Weighted Anderson clusters for the spin-1 Heisenberg ladder with second-neighbour leg bonds

Each cell n ∈ ℤ has spins aₙ and bₙ of length 1 (ħ = 1), and

H = Σₙ [aₙ·aₙ₊₁ + bₙ·bₙ₊₁ + aₙ·bₙ + aₙ·aₙ₊₂ + bₙ·bₙ₊₂].

Bound the ground-state energy per cell, e, by sharing each coupling among its copies in a finite cluster, equally and then optimally.

Gaps come from the printed, rounded bounds.

If the translates of K add up to H, then e is at least K's lowest level. All bounds are verified and rounded outwards. On the consecutive sites a₁, b₁, a₂, b₂, a₃, b₃ (written a₁…b₃), equal shares give

K = (1/2) (a₁·a₂ + a₂·a₃ + b₁·b₂ + b₂·b₃) + (1/3) (a₁·b₁ + a₂·b₂ + a₃·b₃) + a₁·a₃ + b₁·b₃.

The lowest sectors of K begin at −5.110 for total spin 0 (15 multiplets), −4.740 for 1 (36), −4.010 for 2 (40) and −2.700 for 3 (29). So e ≥ −5.110.

The lowest multiplet has ⟨a₁·b₁⟩ = −1.09, ⟨a₂·b₂⟩ = −1.88 and ⟨a₃·b₃⟩ = −1.09. To first order, moving part of a positive coupling to a copy with a higher mean raises the level. Optimizing and rounding gives

K = 0.5 a₁·a₂ + 0.5 a₂·a₃ + 0.5 b₁·b₂ + 0.5 b₂·b₃ + 0.54 a₁·b₁ − 0.08 a₂·b₂ + 0.54 a₃·b₃ + a₁·a₃ + b₁·b₃.

The lowest sectors of K begin at −4.859 for total spin 0, −4.841 for 1, −4.856 for 2 and −3.523 for 3. So e ≥ −4.859.

Matrix-product states of bond dimension χ give e ≤ −3.323 (χ = 2), −3.586 (χ = 4), −3.765 (χ = 8), −3.859 (χ = 16), −3.907 (χ = 32) and −3.970 (χ = 48). For 5 of the 8 clusters tried, picked by their results, the table has the lower bound with equal shares, that level's total spin, and the bound with optimized shares. A gap is the distance to −3.970 as a fraction of |e| ≈ 3.970.

cluster | spins | states | equal shares | total spin | gap | optimized | gap | time
a₁…b₃ | 6 | 729 | −5.110 | 0 | 29% | −4.859 | 22% | 0.04 s
a₁…a₄ | 7 | 2187 | −4.934 | 1 | 24% | −4.794 | 21% | 0.2 s
a₁…b₄ | 8 | 6561 | −5.125 | 0 | 29% | −4.774 | 20% | 0.6 s
b₁…a₅ | 8 | 6561 | −4.936 | 0 | 24% | −4.691 | 18% | 0.3 s
a₁…a₅ | 9 | 19683 | −4.731 | 0 | 19% | −4.459 | 12% | 1 s

So −4.459 ≤ e ≤ −3.970. The lower bound comes from the row a₁…a₅, whose shares are listed below. On a₁…a₄ optimizing gains 0.140. With the rest kept equal, reweighting aₙ·aₙ₊₁ alone recovers 88% of the unrounded gain; bₙ·bₙ₊₁ alone, 26%; aₙ·bₙ alone, 25%; aₙ·aₙ₊₂ alone, 0.3% (separate gains need not add up).

On a₁…a₅, the rounded shares below, listed from left to right, prove e ≥ −4.459. At the optimum, some state of the lowest level gives all copies of a term one mean. The means are uncertified.

term | copies' means at equal shares | new shares | common mean at the optimum | trial state
aₙ·aₙ₊₁ | −1.17, 0.25, −0.12, −1.09 | 0.18, 0.33, 0.33, 0.16 | −0.330 | −0.309
bₙ·bₙ₊₁ | −0.91, 0.70, −1.08 | 0.34, 0.49, 0.17 | −0.240 | −0.309
aₙ·bₙ | −1.19, −1.24, −0.98, −0.99 | 0.16, 0.15, 0.63, 0.06 | −1.244 | −1.314
aₙ·aₙ₊₂ | −1.02, −1.34, −1.11 | 0.48, 0.04, 0.48 | −1.171 | −1.019
bₙ·bₙ₊₂ | −1.54, −1.47 | 0.64, 0.36 | −1.474 | −1.019

With coupling J on bₙ·bₙ₊₂, the cluster a₁…b₃ has these rounded best shares. The upper bounds use χ ≤ 16.

J | equal-share bound | shares of aₙ·aₙ₊₁ | bₙ·bₙ₊₁ | aₙ·bₙ | e ≥ | e ≤
0.25 | −4.084 | 0.5, 0.5 | 0.5, 0.5 | 0.4, 0.2, 0.4 | −4.076 | −3.366
0.5 | −4.345 | 0.5, 0.5 | 0.5, 0.5 | 0.5, 0, 0.5 | −4.251 | −3.469
1.5 | −5.985 | 0.5, 0.5 | 0.5, 0.5 | 0.5, 0, 0.5 | −5.681 | −4.423
2 | −6.914 | 0.5, 0.5 | 0.5, 0.5 | 0.5, 0, 0.5 | −6.544 | −5.029